Bounds on the lowest ²Σ⁺ and ⁴Σ⁺ levels of LiHe₂H⁵⁺ (line with spacings R, 2R/3 and R, R = 1.25 bohr)

Three electrons move in the continuum around fixed nuclei: Li, H, He(1) and He(2) lie on a line in that order, with spacings R, 2R/3 and R, where R = 1.25. In atomic units Ĥ = h₁ + h₂ + h₃ + 1/r₁₂ + 1/r₁₃ + 1/r₂₃, with h = −∇²/2 − 3/r_Li − 1/r_H − 2/r_He(1) − 2/r_He(2). Energies omit the nuclear repulsion, 2/0.8333 + 3/1.25 + 4/1.25 + 2/2.0833 + 6/2.0833 + 6/3.3333 ≈ 13.640. The point group is C∞v, of whose rotations about the z axis only multiples of 45° are used to sort the states. In each of the sectors ²Σ⁺ (totally symmetric) and ⁴Σ⁺, the levels are E₀ ≤ E₁ ≤ …, with each multiplet counted once. Enclose E₀.

Bounds are rounded outwards (lower ones and ρ down, upper ones up). Percentage gaps come from the printed numbers.

The simplest bound unites the centres. With the hydrogen-like g_A = −∇²/2 − 8/r_A, h = (3/8)g_Li + (1/8)g_H + (1/4)g_He(1) + (1/4)g_He(2), so dropping the repulsion and filling each g's shells gives at least −72 for doublets (1s² 2s) and −48 for quartets (1s 2s 2p). The states of h below −1.56 are counted by the eigenvalues above 1 of its Birman–Schwinger kernel. Expanding that in 2024 Sturmians, with a bound on the rest, shows that eigenvalue number 27 is at most 0.988, so there are only 26: 10×σ + 5×π + 2×δ + φ. Gaussian orbitals |i⟩ approximate those, and 4×σ + 2×π more allow for correlation. Bounds on their residuals prove h ≥ Σ eᵢ|i⟩⟨i| − 1.56(1 − P), where P projects on all 34. These are the main ones used below, with their radius about the centre of charge, their mean inverse distance from each kind of centre (which shows where they sit) and their e:

orbital | √⟨r²⟩ | ⟨1/r_Li⟩ | ⟨1/r_H⟩ | ⟨1/r_He(1)⟩ | ⟨1/r_He(2)⟩ | e
1σ | 1.50 | 2.79 | 0.93 | 0.57 | 0.33 | −6.950
2σ | 1.04 | 0.67 | 1.19 | 1.99 | 0.86 | −6.218
3σ | 1.66 | 0.52 | 0.92 | 0.91 | 1.70 | −4.821
4σ | 1.51 | 0.84 | 1.08 | 1.17 | 0.88 | −3.701
1π | 1.5 | 0.62 | 0.82 | 0.78 | 0.50 | −3.607
5σ | 2.1 | 0.62 | 0.67 | 0.55 | 0.42 | −2.917
6σ | 2.5 | 0.67 | 0.51 | 0.50 | 0.46 | −2.573
1δ | 2.2 | 0.45 | 0.54 | 0.52 | 0.40 | −2.337
1φ | 3.1 | 0.33 | 0.38 | 0.37 | 0.31 | −1.596

Without repulsion a configuration has its bare energy, the sum of its e. Bazley's projection restores part of the repulsion: by Cauchy–Schwarz, 1/r₁₂ is at least the operator that is (Q r₁₂ Q)⁻¹ on a set Q of orbital pairs and 0 elsewhere. One use of it is to split Ĥ into pairs, as half the sum of hᵢ + hⱼ + 2/rᵢⱼ. Each term is then above −12.187 (³Σ⁺) as a triplet and −12.226 (¹Σ⁺) as a singlet. That gives (3/4)(−12.187 − 12.226) ≥ −18.310 for doublets, which have on average 3/2 pairs of each kind, and (3/2)(−12.187) ≥ −18.281 for quartets, whose three pairs are all triplets. With the three projected repulsions kept together, a state with an electron outside P is only known to lie above the other two electrons' bound plus that electron's −1.56. That is a ceiling on the bounds, at −12.786 − 1.56 = −14.346 for doublets and −12.665 − 1.56 = −14.225 for quartets. With all pairs in Q, the sectors with the lowest bounds are:

sector | lowest configuration | bare | configurations | E₀ ≥
²Σ⁺ | (1σ)² 2σ | −6.950 − 6.950 − 6.218 = −20.118 | 1794 | −17.632
²Π | (1σ)² 1π | −6.950 − 6.950 − 3.607 = −17.507 | 2297 | −15.236
²Δ | (1σ)² 1δ | −6.950 − 6.950 − 2.337 = −16.237 | 1554 | ceiling
²Φ | (1σ)² 1φ | −6.950 − 6.950 − 1.596 = −15.496 | 975 | ceiling
⁴Σ⁺ | 1σ 2σ 3σ | −6.950 − 6.218 − 4.821 = −17.989 | 728 | −16.401
⁴Π | 1σ 2σ 1π | −6.950 − 6.218 − 3.607 = −16.775 | 1066 | −15.109
⁴Δ | 1σ 2σ 1δ | −6.950 − 6.218 − 2.337 = −15.505 | 704 | ceiling
⁴Φ | 1σ 2σ 1φ | −6.950 − 6.218 − 1.596 = −14.764 | 438 | ceiling

The next bare energies in ²Σ⁺ are 1σ (2σ)² at −19.386, (1σ)² 3σ at −18.721 and 1σ 2σ 3σ at −17.989. The next bare energies in ⁴Σ⁺ are 1σ 2σ 4σ at −16.869, 1σ 2σ 5σ at −16.085 and 1σ 2σ 6σ at −15.741. With Q limited to pairs of the lowest orbitals (50 s in all), the ceiling and the first two levels' bounds are:

orbitals | ²Σ⁺ ceiling | E₀ ≥ | E₁ ≥ | ⁴Σ⁺ ceiling | E₀ ≥ | E₁ ≥
2 | −14.396 | −17.849 | −17.658 | −14.258 | −17.520 | −16.400
3 | −14.391 | −17.813 | −17.412 | −14.242 | −16.511 | −16.384
4 | −14.388 | −17.783 | −17.341 | −14.235 | −16.446 | −15.593
8 | −14.384 | −17.775 | −17.332 | −14.234 | −16.445 | −15.592
12 | −14.372 | −17.744 | −17.318 | −14.231 | −16.438 | −15.193
18 | −14.371 | −17.737 | −17.304 | −14.230 | −16.423 | −15.162
26 | −14.368 | −17.728 | −17.298 | −14.229 | −16.418 | −15.136
31 | −14.357 | −17.682 | −17.274 | −14.227 | −16.413 | −15.128
34 | −14.346 | −17.632 | −17.239 | −14.225 | −16.401 | −15.078

For a normalized ψ of K symmetrized correlated Gaussians, λ = ⟨Ĥ⟩ is an upper bound and r = (Ĥ − λ)ψ is the residual. If λ < ρ ≤ E₁, then (Ĥ − E₀)(Ĥ − ρ) ≥ 0, which gives Temple's E₀ ≥ λ − ‖r‖²/(ρ − λ). Even with half its kinetic energy, h is certified to stay above −14. So with T the electrons' kinetic energy and any s > 0, Ĥ + c ≥ (T + s)/2 for c = 42 + s/2. Dividing the product by Ĥ + c discounts the residual's short wavelengths, and gives the weighted bound E₀ ≥ λ − μ(ρ + c)/(ρ − λ) for a certified μ ≥ 2⟨r|(T + s)⁻¹|r⟩. Both norms are rounded up far enough to cover the rounding of λ.

²Σ⁺ has ρ = −17.239, s = 10 and c = 47:

K | λ | ‖r‖² | μ | Temple's bound | weighted bound | seconds
4 | −16.846 | 26.9 | 0.402 | no bound | no bound | 0.4
8 | −17.075 | 23.8 | 0.246 | no bound | no bound | 0.9
16 | −17.342 | 23.6 | 0.193 | −246.5 | −73.108 | 1.9
32 | −17.440 | 16.8 | 0.0797 | −101.1 | −29.241 | 4.3
64 | −17.473 | 10.2 | 0.0284 | −61.1 | −21.086 | 15
128 | −17.485 | 5.94 | 0.00835 | −41.7 | −18.496 | 51
256 | −17.488 | 3.28 | 0.00219 | −30.7 | −17.750 | 190

In the last row ρ − λ = 0.249, so the weighted bound subtracts 0.00219·29.761/0.249 ≤ 0.262.

⁴Σ⁺ has ρ = −15.078, s = 10 and c = 47:

K | λ | ‖r‖² | μ | Temple's bound | weighted bound | seconds
4 | −15.998 | 33.4 | 0.494 | −52.4 | −33.139 | 0.3
8 | −16.177 | 24.5 | 0.227 | −38.5 | −22.771 | 0.6
16 | −16.298 | 16.7 | 0.102 | −30.0 | −18.967 | 1.5
32 | −16.342 | 10.6 | 0.0378 | −24.73 | −17.297 | 3.9
64 | −16.358 | 6.37 | 0.0113 | −21.34 | −16.640 | 14
128 | −16.3628 | 3.58 | 0.00287 | −19.15 | −16.4342 | 52
256 | −16.3639 | 1.63 | 0.000565 | −17.64 | −16.3780 | 210

In the last row ρ − λ = 1.2859, so the weighted bound subtracts 0.000565·31.922/1.2859 ≤ 0.0141.

Here are the lower bounds together. In brackets is each one's gap to the best upper bound, relative to the ionization energy (the ion's ground energy, from a separate trial function, less this level's upper bound: −12.757 + 17.488 = 4.731 for ²Σ⁺) and the mean electron repulsion (1.570 for ⁴Σ⁺).

method | ²Σ⁺ | ⁴Σ⁺
united centres | −72 (1152%) | −48 (2015%)
bare | −20.118 (56%) | −17.989 (104%)
pairs | −18.310 (17%) | −18.281 (122%)
Bazley, 34 orbitals | −17.632 (3.0%) | −16.401 (2.4%)
Temple | −30.7 (279%) | −17.64 (81%)
weighted | −17.750 (5.5%) | −16.3780 (0.90%)
E₀ ∈ | [−17.632, −17.488] | [−16.3780, −16.3639]

⁴Σ⁺ − ²Σ⁺ is in [1.1100, 1.2681], and the first row whose bound on ⁴Σ⁺ proves that order is "Bazley, 34 orbitals". Adding 13.64 for the centres puts ²Σ⁺ above −3.992, at least 5.230 above separated ground-state Li⁺ + He⁺ + He²⁺ + H⁺ (at most −(3 − 5/16)² − 2 ≤ −9.222, by a screened 1s² trial function). Adding 13.64 for the centres puts ⁴Σ⁺ above −2.738, at least 5.762 above separated ground-state Li²⁺ + He⁺ + He⁺ + H⁺ (−9/2 − 2 − 2 = −8.5). The lowest doublet is ²Σ⁺, as the same methods give ²Π ≥ −15.236 and at least −14.346 in every other sector. The lowest quartet is ⁴Σ⁺, as the same methods give ⁴Π ≥ −15.109 and at least −14.225 in every other sector. The last trial functions have these means, which are not bounds (Σ runs over the electrons or their pairs, and equivalent centres are averaged):

state | kinetic energy | r₁₂ | Σ1/rᵢⱼ | Σ1/r_Li | Σ1/r_H | Σ1/r_He(1) | Σ1/r_He(2)
²Σ⁺ | 8.945 | 1.86 | 2.347 | 5.182 | 2.976 | 3.275 | 1.855
⁴Σ⁺ | 9.506 | 2.28 | 1.570 | 3.926 | 2.890 | 3.374 | 3.012